From density inequalities to an energy bound: Pm²⁺

The promethium ion Pm²⁺ has 59 electrons and a fixed nucleus, with H = Σᵢ(−½∇ᵢ² − 61/rᵢ) + W (continuum, nonrelativistic, atomic units), where W sums 1/rᵢⱼ over 1711 pairs. A state with density ρ has kinetic energy T ≥ K∫ρ^(5/3) with K = 2.235 (Lieb–Thirring, with Frank, Hundertmark, Jex and Nam's constant), and ⟨W⟩ ≥ D(ρ) − C∫ρ^(4/3) with C = 1.68 (Lieb–Oxford), where D is the Hartree energy. Use them to bound Pm²⁺'s lowest energy E.

Bounds are rounded outwards (lower ones down, upper ones up). Gaps and percentages come from the printed numbers.

The Hartree–Fock determinant [Xe] 4f⁵ ⁶H° gives E ≤ −9654. It has T = 9655 against K∫ρ^(5/3) = 7132, and a repulsion 218 below its Hartree energy against the allowance C∫ρ^(4/3) = 473 (ρ spherically averaged). So Lieb–Thirring gives away 2523, or 26% of T, and Lieb–Oxford 255.

Without W, Lieb–Thirring gives E ≥ −1.471 × 61² × 59^(1/3) ≥ −21309, where the exact shells give −61²(2/2 + 8/8 + 18/18 + 31/32) ≥ −14768. To keep W, use D(ρ) ≥ ∫Vρ − D(σ), which drops D(ρ − σ) ≥ 0. Here σ is a sum of Gaussians of charges q and radii a, with the potential V = Σq erf(r/a)/r. Then E ≥ 59μ − D(σ) + ∫min[Kρ^(5/3) − Cρ^(4/3) − (61/r − V + μ)ρ], minimized over ρ at each point. With (q, a) = (1.5, 0.012), (8.5, 0.058), (22.6, 0.19), (25.6, 0.6) and μ = −1.8, E ≥ −15096. That is still 328 below the bare shells.

Instead, apply Lieb–Thirring only to a share ε of T, just to tame the concave term, and keep the rest exact. As f(ρ) = εKρ^(5/3) − Cρ^(4/3) ≥ −C²ρ/(4εK), that costs about εT + 59C²/(4εK) = 9655ε + 18.6/ε, which suggests ε ≈ 0.044. The full bound is best at ε = 0.042, which leaves 59 electrons in h = −0.479∇² − 61/r + V − C²/(0.168K), a shift of about 7.52. Then (q, a) = (1.3, 0.014), (5.5, 0.058), (16.8, 0.17), (23, 0.52), (11.9, 1.4) gives D(σ) ≤ 3791.47 (the unrounded sum of self-energies near 48.2, 208, 662, 406, 40.4 and cross terms near 135, 144, 64.9, 12.5, 580, 273, 52.7, 797, 160, 207) and, per electron, the lower bounds 1s² −1618.89, 2s² −258.59, 2p⁶ −244.99, 3s² −61.87, 3p⁶ −56.02, 3d¹⁰ −45.17, 4s² −18.40, 4p⁶ −16.22, 4d¹⁰ −12.41, 5s² −9.31, 5p⁶ −8.73, 4f⁵ −8.04, so E ≥ −6505.88 − 3791.47 ≥ −10298.

A better line under f is a tangent to its convex envelope g, taken at the local value of σ: f(ρ) ≥ g(σ) + g′(σ)(ρ − σ). For ε = 0.063, g = f above ρ = (C/(2εK))³ = 212, where the determinant has about 15 electrons. Now h = −0.4685∇² − 61/r + V + g′(σ), with (q, a) = (0.18, 0.0075), (1.2, 0.017), (5.6, 0.061), (16.7, 0.17), (23.6, 0.52), (11.4, 1.4). The tables give its terms at a few radii (adding V's parts as rounded), and then its filled levels beside the unscreened ones.

r | σ | V | g′(σ)
0.01 | 48900 | 17 + 71 + 103 + 111 + 51 + 9 = 362 | 232
0.03 | 6050 | 6 + 39 + 96 + 110 + 51 + 9 = 311 | 37.1
0.1 | 763 | 2 + 12 + 55 + 99 + 51 + 9 = 228 | −0.873
0.3 | 49.4 | 0.6 + 4.0 + 18.7 + 55.0 + 46.1 + 9.0 = 133.4 | −5.01
1 | 1.19 | 0.2 + 1.2 + 5.6 + 16.7 + 23.4 + 7.8 = 54.9 | −5.01
3 | 0.00756 | 0.06 + 0.40 + 1.87 + 5.57 + 7.87 + 3.79 = 19.56 | −5.01

subshell | electrons | −61²/(1.874n²) | determinant's orbital energy | level ≥
1s | 2 | −1986 | −1581 | −1541.91
2s | 2 | −496 | −253 | −249.08
2p | 6 | −496 | −240 | −237.62
3s | 2 | −221 | −57.0 | −58.36
3p | 6 | −221 | −51.1 | −53.17
3d | 10 | −221 | −40.1 | −43.24
4s | 2 | −124 | −12.3 | −15.46
4p | 6 | −124 | −9.94 | −13.44
4d | 10 | −124 | −5.74 | −9.78
5s | 2 | −79.4 | −2.18 | −6.65
5p | 6 | −79.4 | −1.47 | −6.12
6s | 2 | −55.2 | empty | −5.46
5d | 3 | −79.4 | empty | −5.42

With D(σ) ≤ 3835.38 (the unrounded sum of self-energies near 1.72, 33.8, 205, 654, 427, 37.0 and cross terms near 13.1, 18.5, 19.9, 9.22, 1.65, 120, 132, 61.4, 11.0, 584, 285, 51.4, 813, 152, 203) and ∫[σg′(σ) − g(σ)] ≤ 175.34, E ≥ −6162.40 − 3835.38 − 175.34 ≥ −10174. Other shares, with σ refitted, give:

ε | constant shift: E ≥ | tangent: E ≥ | gain
0.02 | −10564 | −10553 | 11
0.03 | −10353 | −10315 | 38
0.1 | −10676 | −10220 | 456
0.3 | −13548 | −10779 | 2769

Evaluating each step in the determinant splits the gap (uncertified):

step | constant, ε = 0.042 | tangent, ε = 0.063
Lieb–Oxford | 255 | 255
Lieb–Thirring on εT | 106 | 159
replacing f by a line | 270 | 95
D(ρ − σ) | 2 | 1
the rest (orbital relaxation, mesh and rounding) | 11 | 10

The pointwise, constant and tangent bounds miss the determinant by 56%, 6.7% and 5.4% of its energy. In the last, Lieb–Oxford causes 49% of the gap. The bound −10174 closes 90% of the bare shells' gap. Onsager's smearing, which needs no share of T, gives the best bound, E ≥ −9863. The pointwise, constant and tangent bounds took 0.6, 2 and 13 seconds, but the constant one started from the σ of Onsager's bound, which took 9.